Barta and Temple with polynomials for a linear-plus-quadratic potential in a ball

(a) A particle in the unit ball, with ψ = 0 on the boundary, has H = −∇² + V with V = 4r − 4r² (ħ²/2m = 1). E₀ is its lowest energy. Enclose E₀.
(b) As in (a), with V = 4r − 8r².
(c) As in (a), with V = 4r − 20r².

Bounds are rounded outwards (lower ones down, upper ones up), the second level without V is rounded down, and energy variances are rounded up. Gaps and percentages come from the rounded numbers as printed.

(a) The ground state has no node, so work among radial states. Here ∇²ψ = ψ″ + 2ψ′/r, with weight r².

If ψ > 0 inside, Barta's inequality gives E₀ ≥ inf U, where U = Hψ/ψ.

For ψ = (1 − r)(1 + r/2) = 1 − r/2 − r²/2, Hψ = 1/r + 3 + 4r − 6r² + 2r⁴, and
  r(1 − r)(2 + r)(U − 17/2) = 2 − 11r + 33r²/2 − 7r³/2 + 4r⁵ = (121/8)(r − 4/11)² + 4r³(r − 1/2)² + 4r²(r − 9/16)² + 7r²/64 ≥ 0
so E₀ ≥ 17/2 = 8.5.

For ψ = (1 − r)(1 + r − r²) = 1 − 2r² + r³, Hψ = 12 − 8r − 4r² − 8r³ + 12r⁴ − 4r⁵, and
  (1 + r − r²)(U − 53/5) = 7/5 − 33r/5 + 53r²/5 − 8r³ + 4r⁴ = (r − 1/2)²[4(r − 1/2)² + 23/5] ≥ 0
so E₀ ≥ 53/5 = 10.6.

Without V the second level of this sector is 4π² > 39. As
  V = 4r − 4r² = 4r(1 − r) ≥ 0
H's second level is E₁ ≥ 39 = ρ. If E₁ ≥ ρ, then (H − E₀)(H − ρ) ≥ 0, so a state of mean energy η < ρ and variance σ² gives Temple's bounds η − σ²/(ρ − η) ≤ E₀ ≤ η.

For ψ = 1 − 2r² + r³, (H − 11)ψ = 1 − 8r + 18r² − 19r³ + 12r⁴ − 4r⁵. Averaging over the normalized measure, ⟨rⁿ⟩ = 3/(n + 3). Then
  ‖ψ‖² = ⟨1 − 4r² + 2r³ + 4r⁴ − 4r⁵ + r⁶⟩ = 1 − 12/5 + 1 + 12/7 − 3/2 + 1/3 = 31/210
  (ψ, (H − 11)ψ) = ⟨1 − 8r + 16r² − 2r³ − 32r⁴ + 52r⁵ − 43r⁶ + 20r⁷ − 4r⁸⟩ = 1 − 6 + 48/5 − 1 − 96/7 + 39/2 − 43/3 + 6 − 12/11 = −89/2310
  ‖(H − 11)ψ‖² = ⟨1 − 16r + 100r² − 326r³ + 652r⁴ − 884r⁵ + 857r⁶ − 600r⁷ + 296r⁸ − 96r⁹ + 16r¹⁰⟩ = 1 − 12 + 60 − 163 + 1956/7 − 663/2 + 857/3 − 180 + 888/11 − 24 + 48/13 = 89/6006
so η = 11 + (−89/2310)/(31/210) = 3662/341 and σ² = (89/6006)/(31/210) − (89/341)² < 0.0323. Thus E₀ ≥ 3662/341 − 0.0323/(39 − 3662/341) > 10.73786.

So 10.73786 ≤ E₀ ≤ 10.73901, a gap of 0.012% of the kinetic energy (9.87). Numerically (uncertified) E₀ ≈ 10.738617. On the same scale the lower bounds 8.50000, 10.60000 and 10.73786 miss it by 23%, 1.4% and 0.0077%, and the upper by 0.0040%.

(b) For ψ = (1 − r)(1 + 2r/7) = 1 − 5r/7 − 2r²/7, Hψ = 10/(7r) + 12/7 + 4r − 76r²/7 + 32r³/7 + 16r⁴/7, and
  r(1 − r)(7 + 2r)(U − 8) = 10 − 44r + 68r² − 60r³ + 32r⁴ + 16r⁵ = (r − 1/2)²[(8/5)(r − 5)² + 232r²/5 + 16r³] ≥ 0
so E₀ ≥ 8.

For ψ = (1 − r)(1 + r − 3r²/4) = 1 − 7r²/4 + 3r³/4, Hψ = 21/2 − 5r − 8r² − 7r³ + 17r⁴ − 6r⁵, and
  (2 − r)(1 − r)(2 + 3r)(U − 109/12) = 17/3 − 20r + 379r²/12 − 221r³/4 + 68r⁴ − 24r⁵ = (300/17)(r − 17/30)² + r²(r − 7/12)²(39 − 24r) + r²(r − 19/24)² + 379r²/9792 ≥ 0
so E₀ ≥ 109/12 > 9.0833.

As
  V + 4 = 4 + 4r − 8r² = (1 − r)(4 + 8r) ≥ 0
H's second level is E₁ ≥ 39 − 4 = 35 = ρ.

For ψ = 1 − 2r² + r³, (H − 10)ψ = 2 − 8r + 12r² − 18r³ + 20r⁴ − 8r⁵. Averaging over the normalized measure, ⟨rⁿ⟩ = 3/(n + 3). Then
  ‖ψ‖² = ⟨1 − 4r² + 2r³ + 4r⁴ − 4r⁵ + r⁶⟩ = 1 − 12/5 + 1 + 12/7 − 3/2 + 1/3 = 31/210
  (ψ, (H − 10)ψ) = ⟨2 − 8r + 8r² − 12r⁴ + 40r⁵ − 58r⁶ + 36r⁷ − 8r⁸⟩ = 2 − 6 + 24/5 − 36/7 + 15 − 58/3 + 54/5 − 24/11 = −67/1155
  ‖(H − 10)ψ‖² = ⟨4 − 32r + 112r² − 264r³ + 512r⁴ − 784r⁵ + 932r⁶ − 912r⁷ + 688r⁸ − 320r⁹ + 64r¹⁰⟩ = 4 − 24 + 336/5 − 132 + 1536/7 − 294 + 932/3 − 1368/5 + 2064/11 − 80 + 192/13 = 1514/15015
so η = 10 + (−67/1155)/(31/210) = 3276/341 and σ² = (1514/15015)/(31/210) − (134/341)² < 0.529. Thus E₀ ≥ 3276/341 − 0.529/(35 − 3276/341) > 9.5862.

So 9.5862 ≤ E₀ ≤ 9.6071, a gap of 0.21% of the kinetic energy (9.89). Numerically (uncertified) E₀ ≈ 9.58914. On the same scale the lower bounds 8.0000, 9.0833 and 9.5862 miss it by 16%, 5.1% and 0.030%, and the upper by 0.18%.

(c) For ψ = (1 − r)(1 + r) = 1 − r², Hψ = 6 + 4r − 20r² − 4r³ + 20r⁴, and
  (1 − r)(1 + r)(U − 22/5) = 8/5 + 4r − 78r²/5 − 4r³ + 20r⁴ = r(r − 5/8)²(21 + 20r) + (227/80)(r − 3/4)² + 1/256 + 17r/320 ≥ 0
so E₀ ≥ 22/5 = 4.4.

As
  V + 16 = 16 + 4r − 20r² = (1 − r)(16 + 20r) ≥ 0
H's second level is E₁ ≥ 39 − 16 = 23 = ρ.

For ψ = 1 + r/2 − 5r²/2 + r³, (H − 6)ψ = −1/r + 9 − 11r − 3r² − 26r³ + 54r⁴ − 20r⁵. Averaging over the normalized measure, ⟨rⁿ⟩ = 3/(n + 3). Then
  ‖ψ‖² = ⟨1 + r − 19r²/4 − r³/2 + 29r⁴/4 − 5r⁵ + r⁶⟩ = 1 + 3/4 − 57/20 − 1/4 + 87/28 − 15/8 + 1/3 = 181/840
  (ψ, (H − 6)ψ) = ⟨−1/r + 17/2 − 4r − 32r² + 9r³ + 75r⁴/2 + 69r⁵ − 171r⁶ + 104r⁷ − 20r⁸⟩ = −3/2 + 17/2 − 3 − 96/5 + 9/2 + 225/14 + 207/8 − 57 + 156/5 − 60/11 = −5/616
  ‖(H − 6)ψ‖² = ⟨1/r² − 18/r + 103 − 192r + 119r² − 510r³ + 1593r⁴ − 1392r⁵ + 792r⁶ − 2688r⁷ + 3956r⁸ − 2160r⁹ + 400r¹⁰⟩ = 3 − 27 + 103 − 144 + 357/5 − 255 + 4779/7 − 522 + 264 − 4032/5 + 11868/11 − 540 + 1200/13 = 932/1001
so η = 6 + (−5/616)/(181/840) = 11871/1991 and σ² = (932/1001)/(181/840) − (75/1991)² < 4.32. Thus E₀ ≥ 11871/1991 − 4.32/(23 − 11871/1991) > 5.708.

So 5.708 ≤ E₀ ≤ 5.963, a gap of 2.5% of the kinetic energy (10.2). Numerically (uncertified) E₀ ≈ 5.9155. On the same scale the lower bounds 4.400 and 5.708 miss it by 15% and 2.0%, and the upper by 0.47%.